Quantum free energy of scalar vibrations on the diamond lattice with second neighbours at T = 1/8

The infinite diamond lattice with second neighbours has sites A and B in each cell (r₁,r₂,r₃). With a bare letter meaning cell 0, the bonds of type 1 are the translates of A–B, A–B(−1,0,0), A–B(0,−1,0) and A–B(0,0,−1); those of type 2 are the translates of A–A(1,0,0), A–A(0,1,0), A–A(0,0,1), A–A(1,−1,0), A–A(1,0,−1), A–A(0,1,−1), B–B(1,0,0), B–B(0,1,0), B–B(0,0,1), B–B(1,−1,0), B–B(1,0,−1) and B–B(0,1,−1). Each site has one displacement u, with mass 2 on A and 1 on B and a pinning energy (1/2)u². Bonds have energy ½κ(u − u′)², with κ = 2 on type 1 and 1 on type 2. With ħ and Boltzmann's constant 1, bound W, the excess of the quantum over the classical free energy per mode.

Bounds are rounded outwards (lower ones down, upper ones up), and the gaps between them come from the printed numbers.

W is the mean of g = T ln(sinh y/y), y = 4√x, over the eigenvalues x = ω² of D, the matrix of force constants with each row divided by the mass of its site. As a sum of T ln(1 + x/ν²) over Matsubara frequencies ν, g(x) has derivatives of alternating sign. The absolute entries of D map the site weights (1, 4) to (65/2, 140), at most 35 times as much, so x ≤ 35, and pinning gives x ≥ 1/2.

Site A has four springs of 2 to mass 1 and twelve springs of 1 to mass 2, so Dᵢᵢ = 21/2 and (D²)ᵢᵢ = (21/2)² + 4×2 + 12×1/4 = 485/4.
Site B has four springs of 2 to mass 2 and twelve springs of 1 to mass 1, so Dᵢᵢ = 21 and (D²)ᵢᵢ = 21² + 4×2 + 12×1 = 461.

For k = 0, 1, …, the moments mₖ = ⟨xᵏ⟩ begin 1, 63/4, 2329/8, 94905/16, 4093925/32, 182508633/64, 8297118817/128. The means of (35 − x)xᵏ begin 77/4, 2081/8, 68125/16, 2549425/32, 104066117/64, 4478485493/128. Those of (x − 1/2)xᵏ begin 61/4, 1133/4, 5786, 999755/8, 44603677/16, 1014326273/16, and with both factors 501/2, 16511/4, 620325/8, 25379173/16.

A Gauss, Radau or Lobatto rule replaces the spectrum by a few weighted nodes with the same moments up to order K, fixing none, one or both ends of x's range as nodes. The others are the roots of a polynomial that is orthogonal under the weight which vanishes at those ends. The rule integrates a Hermite interpolant of g, whose remainder has one sign, so rules with a node at 1/2 give lower bounds and the others upper bounds.
K = 1: Lobatto gives (77/138) g(1/2) + (61/138) g(35) ≈ 0.076 + 1.094, so W ≥ 1.170.
   Gauss gives g(63/4), so W ≤ 1.553.
K = 2: Radau gives (689/4410) g(1/2) + 0.8438 g(1133/61) ≈ 0.021 + 1.445, so W ≥ 1.466.
   Radau gives 0.8959 g(2081/154) + (689/6618) g(35) ≈ 1.268 + 0.258, so W ≤ 1.526.
K = 3: Lobatto gives 0.1035 g(1/2) + 0.84644 g(16.478) + 0.05001 g(35) ≈ 0.0141 + 1.3497 + 0.1238, so W ≥ 1.487.
   Gauss, from the roots of 1378x² − 43083x + 277387, gives 0.49104 g(9.0692) + 0.50896 g(22.196) ≈ 0.5441 + 0.9680, so W ≤ 1.513.
K = 4: Radau, from the roots of 256190x² − 8540751x + 61432943, gives 0.02620 g(1/2) + 0.5270 g(10.50) + 0.446767 g(22.8376) ≈ 0.0036 + 0.6394 + 0.8640, so W ≥ 1.5070.
   Radau, from the roots of 457532x² − 13634400x + 83042225, gives 0.4429479 g(8.535361) + 0.5480365 g(21.26452) + 0.0090156 g(35) ≈ 0.4725471 + 1.0164314 + 0.0223217, so W ≤ 1.5114.
K = 5: Lobatto, from the roots of x² − 32.3919x + 224.212, gives 0.020590 g(1/2) + 0.502491 g(10.0237) + 0.47414 g(22.368) + 0.0027767 g(35) ≈ 0.0028 + 0.5924 + 0.9059 + 0.0069, so W ≥ 1.5080.
   Gauss, from the roots of 1999238x³ − 84195993x² + 1030059893x − 3570490002, gives 0.17927 g(5.9552) + 0.42538 g(12.886) + 0.395352 g(23.2729) ≈ 0.15215 + 0.58497 + 0.77310, so W ≤ 1.5103.

Gaps are relative to the last row's midpoint, W ≈ 1.51, and some odd K are skipped.
K | W ≥ | W ≤ | gap/W
6 | 1.50918 | 1.51006 | 0.058%
7 | 1.50937 | 1.50988 | 0.034%
8 | 1.50965 | 1.50985 | 0.013%
10 | 1.509740 | 1.509795 | 0.0036%
12 | 1.509765 | 1.509782 | 0.0011%
14 | 1.5097718 | 1.5097771 | 0.00035%
16 | 1.5097741 | 1.5097759 | 0.00012%
These rules and 16 exact moments took 0.2 s. The Wigner–Kirkwood series begins 21/4 − 2329/45 + 22496/21 − 5240224/189 ≈ −26701, with growing terms. At K = 8, knowing only x ≤ 70 gives W ≤ 1.50986, and having no ceiling W ≤ 1.50988, which multiply the gap by 1.1 and 1.2. A floor of 0 in place of 1/2 gives W ≥ 1.50956, which multiplies it by 1.5.

Doubling the mass of every B changes the moments to 1, 21/2, 469/4, 10833/8, 255733/16, …, and K = 16 then gives 1.1990781 ≤ W′ ≤ 1.1990783. The reduced isotopic partition-function ratio r per B has ln r = 2(W − W′)/T, so 4.971132 ≤ ln r ≤ 4.971165, where Bigeleisen and Mayer's first-order formula gives 28.0.